Levels of a harmonic trap with a Gaussian dimple in two dimensions, bounded by its classical partition function

In the continuum in two dimensions, H = −½∇² + V(r) (ħ = 1, unit mass), with V(r) = r²/2 − 5e^(−8r²). Bound the lowest level E for |m| = 0, 1, 2, 3, 6, 7 and 10, from integrals of the Boltzmann factor e^(−tV). Errors, in brackets, are relative to the kinetic energy.

Bounds are rounded outwards (lower ones down, upper ones up). Errors come from the printed numbers, unless stated otherwise; those marked "under" are worst cases, rounded up.

Dividing out r^|m| makes each of these levels a ground state in D = 2 + 2|m| dimensions. There the classical partition function is Z = cJ/(0.5t)^(D/2), with J = ∫r^(D−1) e^(−tV) dr and c = 2^(1−D)/Γ(D/2). Golden–Thompson gives e^(−tE) ≤ Z for every t (Symanzik's bound). One can instead bound the kinetic energy by the density's entropy (log-Sobolev), and then use Gibbs' variational principle. That raises the bound to E ≥ (D ln(e/2) − ln Z)/t, which is exact for an oscillator. For comparison, Hardy's inequality gives E ≥ min[V + 0.125(D − 2)²/r²]. From above, ψ = e^(−tV/2) has the energy ⟨V⟩ + 0.125t²⟨V′²⟩, where V′ = r + 80r e^(−8r²). Integrals are enclosed in interval arithmetic, and errors are measured from the middle of a validated node count's interval.

For m = 0, D = 2, c = 1/2 and 0.138 < E < 0.139, with a kinetic energy near 1.10.
- Symanzik, at t = 0.97: J ≈ 3.097 and ln Z ≈ 1.161, so E ≥ −1.20 (122%).
- Log-Sobolev, at t = 0.88: J ≈ 2.599, so tE is at least about 0.614 − 1.083, and E ≥ −0.54 (62%). Numerically, Gibbs' step causes 83% of the unrounded error.
- The trial state, at t = 0.57: ⟨V⟩ ≈ 0.607 and ⟨V′²⟩ ≈ 28.617, so E ≤ 1.77 (148%).

The log-Sobolev bound in the other sectors:
|m| | c | t | J | ln Z | lower
1 | 1/8 | 1.4 | 1.346 | −1.069 | 1.64 (27%)
2 | 1/64 | 1.9 | 1.2515 | −3.7807 | 2.958 (2.3%)
3 | 1/768 | 2 | 3.01205 | −5.54117 | 3.9979 (0.066%)
6 | 1/5898240 | 2 | 360.00081288 | −9.7040582698 | 6.999998870 (2.4×10⁻⁶%)
7 | 1/165150720 | 2 | 2520.0006074 | −11.0903546479 | 7.999999879 (under 3×10⁻⁷%)
10 | 1/7610145177600 | 2 | 1814400.0006 | −15.2492379720 | 10.999999999 (under 2×10⁻⁷%)

The other two lower bounds, the trial state's upper bound, and the true level with its uncertified kinetic energy:
|m| | Hardy | Symanzik | trial state | E between | ⟨T⟩
1 | 0.99 (87%) | 0.81 (103%) | 2.89 (89%) | 1.926 and 1.927 | 1.08
2 | 1.99 (66%) | 2.04 (63%) | 3.37 (25%) | 2.9927 and 2.9928 | 1.51
3 | 2.99 (50%) | 2.92 (54%) | 4.069 (3.5%) | 3.99922 and 3.99923 | 2.00
6 | 5.99 (29%) | 5.15 (53%) | 7.0000054 (0.00018%) | 6.99999895 and 6.99999896 | 3.50
7 | 6.99 (25%) | 5.88 (53%) | 8.00000022 (8.4×10⁻⁶%) | 7.99999988 and 7.99999989 | 4.00
10 | 9.99 (18%) | 8.09 (53%) | 11.000000000 (under 2×10⁻⁷%) | 10.99999999 and 11.00000001 | 5.50

Hardy beats Symanzik for |m| = 1, 3, 6, 7 and 10, but never beats log-Sobolev here.